A stack of three layers of electrons

Fermions with the Coulomb interaction fill parallel planes, each with density 1/(πr_s²) and a neutralizing background in that plane, with no tunnelling. In Hartree units, we bound the ground-state energy per particle, ε, for d = 8, 20 and 50.

Layer | Height z | Charge | r_s | Flavours | Principal masses
1 | 0 | −1 | 20 | 6 | 5, 20
2 | d | −1 | 15 | 1 | 0.5, 2.5
3 | 2d | −1 | 20 | 2 | 0.5, 1

Bounds on ε are rounded outwards (lower ones down, upper ones up). Gaps and the trial's gain come from the printed numbers.

A layer with ν flavours has kinetic energy at least t = 1/(ν m r_s²), and its Fermi sea has the exchange energy −8/(3π√ν r_s), with m the masses' geometric mean and exchange reduced by the ellipse. From above, each layer is independently a sea, a polarized sea or a crystal (a polarized determinant of Gaussians on a triangular lattice). Let x be its share of the particles.

Layer | Share x | t | Exchange | Best state | Kinetic | Potential
1 | 9/34 | 0.0000417 | −0.0168 | crystal | 0.00195 | −0.05365
2 | 16/34 | 0.00398 | −0.0544 | crystal | 0.00923 | −0.06495
3 | 9/34 | 0.00177 | −0.0298 | crystal | 0.00649 | −0.04871
So Σxt = 0.00235 and ε ≤ −0.0510.

From below (Onsager, Lieb–Narnhofer), smear each charge of layer i, and its background, over a ball of radius Rᵢ, and let zᵢⱼ be the layers' distances. By Newton's theorem that can only lower repulsion. The smeared energy is positive, once the self-energies 3x/(5R) are added. A sheet's potential is −2πn|z|, so unsmearing the backgrounds costs xᵢ⟨|zᵢⱼ + h − h′| − zᵢⱼ⟩/r_s,j² for each ordered pair of layers, h and h′ being heights in their balls. Within a layer that's 18xR/(35r_s²). For hollow shells 3/5 and 18/35 become 1/2 and 2/3.

d = 8 | 1 | 2 | 3
R | 14 | 12.5 | 14
R/r_s | 0.70 | 0.83 | 0.70
self-energy | 0.01134 | 0.02259 | 0.01134
own background | 0.00476 | 0.01345 | 0.00476
The overlap 1–2 (14 + 12.5 > 8) costs 0.00362, 2–3 (12.5 + 14 > 8) costs 0.00362 and 1–3 (14 + 14 > 16) costs 0.00024. So ε ≥ 0.00235 − 0.04527 − 0.02297 − 0.00748, which certifies −0.0734.

d = 20 | 1 | 2 | 3
R | 19 | 15 | 19
R/r_s | 0.95 | 1.0 | 0.95
self-energy | 0.00836 | 0.01882 | 0.00836
own background | 0.00647 | 0.01613 | 0.00647
The overlap 1–2 (19 + 15 > 20) costs 0.00043 and 2–3 (15 + 19 > 20) costs 0.00043. So ε ≥ 0.00235 − 0.03554 − 0.02907 − 0.00086, which certifies −0.0632.

d = 50 | 1 | 2 | 3
R | 21.6 | 16.2 | 21.6
R/r_s | 1.1 | 1.1 | 1.1
self-energy | 0.00735 | 0.01743 | 0.00735
own background | 0.00735 | 0.01743 | 0.00735
No two layers' balls overlap. So ε ≥ 0.00235 − 0.03213 − 0.03213, which certifies −0.0620.

ε ≥ | d = 8 | d = 20 | d = 50
equal shells | −0.0772 (R = 10.5) | −0.0662 (R = 13.4) | −0.0652 (R = 14.8)
unequal shells | −0.0770 | −0.0657 | −0.0645
unequal balls | −0.0734 | −0.0632 | −0.0620
best gap/0.0534, the trial's gain over Σxt | 42% | 23% | 21%